Anticommutation bounds for Ising bonds with mixed axes on a square cupola

With Pauli matrices X, Y, Z on 12 sites, H is the sum of
−XᵢXⱼ on i–j = 1–9, 2–9, 3–4, 5–11, 6–11, 7–8
−3ZᵢZⱼ on i–j = 1–2, 1–8, 2–3, 3–10, 4–5, 4–10, 5–6, 6–7, 7–12, 8–12, 9–10, 9–12, 10–11, 11–12
Bound its lowest eigenvalue E₀.

Bounds, including those on the stars' eigenvalues, are rounded outwards (lower ones down, upper ones up). Percentages come from the printed bounds.

The 20 terms alone give E₀ ≥ −6×1 − 14×3 = −48. If strings P anticommute in pairs, (Σ cP)² = Σ c². Split H into such groups, and add up their minima:
  −X₁X₉ − 3Z₁Z₈ ≥ −√10
  −X₂X₉ − 3Z₂Z₃ ≥ −√10
  −X₃X₄ − 3Z₃Z₁₀ ≥ −√10
  −X₅X₁₁ − 3Z₄Z₅ ≥ −√10
  −X₆X₁₁ − 3Z₆Z₇ ≥ −√10
  −X₇X₈ − 3Z₇Z₁₂ ≥ −√10
  the 8 terms left, one by one, ≥ −24
So E₀ ≥ −6×√10 − 8×3 ≥ −42.974.

Halving some terms between two groups does better:
  −0.5X₁X₉ − 3Z₁Z₈ ≥ −√9.25
  −0.5X₁X₉ − 3Z₉Z₁₂ ≥ −√9.25
  −0.5X₂X₉ − 3Z₁Z₂ ≥ −√9.25
  −0.5X₂X₉ − 3Z₉Z₁₀ ≥ −√9.25
  −0.5X₃X₄ − 3Z₂Z₃ ≥ −√9.25
  −0.5X₃X₄ − 3Z₃Z₁₀ ≥ −√9.25
  −0.5X₅X₁₁ − 3Z₁₀Z₁₁ ≥ −√9.25
  −0.5X₅X₁₁ − 3Z₁₁Z₁₂ ≥ −√9.25
  −0.5X₆X₁₁ − 3Z₅Z₆ ≥ −√9.25
  −0.5X₆X₁₁ − 3Z₆Z₇ ≥ −√9.25
  −0.5X₇X₈ − 3Z₇Z₁₂ ≥ −√9.25
  −0.5X₇X₈ − 3Z₈Z₁₂ ≥ −√9.25
  −3Z₄Z₅ ≥ −3
  −3Z₄Z₁₀ ≥ −3
So E₀ ≥ −12×√9.25 − 2×3 ≥ −42.497.

Or split H into stars, each with half of each of one site's bonds. Their lowest eigenvalues are at least −3.042 for {1…8}, −3.163 for {9,11} and −6 for {10,12}, so E₀ ≥ −42.662.

From above, take a stabilizer state with Z₁Z₂ = Z₁Z₈ = Z₂Z₃ = Z₃Z₁₀ = Z₄Z₅ = Z₄Z₁₀ = Z₅Z₆ = Z₆Z₇ = Z₇Z₁₂ = Z₉Z₁₀ = Z₁₀Z₁₁ = +1. Then Z₈Z₁₂ = Z₁Z₂·Z₁Z₈·Z₂Z₃·Z₃Z₁₀·Z₄Z₅·Z₄Z₁₀·Z₅Z₆·Z₆Z₇·Z₇Z₁₂ = +1, Z₉Z₁₂ = Z₄Z₅·Z₄Z₁₀·Z₅Z₆·Z₆Z₇·Z₇Z₁₂·Z₉Z₁₀ = +1 and Z₁₁Z₁₂ = Z₄Z₅·Z₄Z₁₀·Z₅Z₆·Z₆Z₇·Z₇Z₁₂·Z₁₀Z₁₁ = +1. The other 6 terms average 0, as each anticommutes with one of these (X₁X₉ with Z₁Z₂, X₂X₉ with Z₁Z₂, X₃X₄ with Z₂Z₃, X₅X₁₁ with Z₄Z₅, X₆X₁₁ with Z₅Z₆, X₇X₈ with Z₁Z₈). So E₀ ≤ −14×3 = −42.

A Lanczos vector on 4096 states certifies E₀ ≤ −42.25062. Relative to that upper bound, the groups are 0.58% off, the stars 0.97% and the stabilizer state 0.59%. A moment bound minimizes ⟨H⟩ requiring only ⟨O†O⟩ ≥ 0, for O in the span of 1 and:
  the 36 single Paulis (27 moments after symmetry): no gain over −48
  the 20 terms, knowing only which anticommute (Lovász): E₀ ≥ −42.427, 0.42% off
  the terms, with their true products (55 moments): E₀ ≥ −42.427, 0.42% off
  + all strings on a site or bond (197 moments, 0.2 s): E₀ ≥ −42.2565, 0.014% off
  + products of touching terms (359 moments, 0.3 s): E₀ ≥ −42.2507, <0.001% off
  + products of any two terms (1158 moments, 4 s): E₀ ≥ −42.2507, <0.001% off

Uncertified means of each type of term:
term | Lovász | last relaxation | a ground state
XX | 0.141 | 0.084 | 0.084
ZZ | 0.990 | 0.994 | 0.994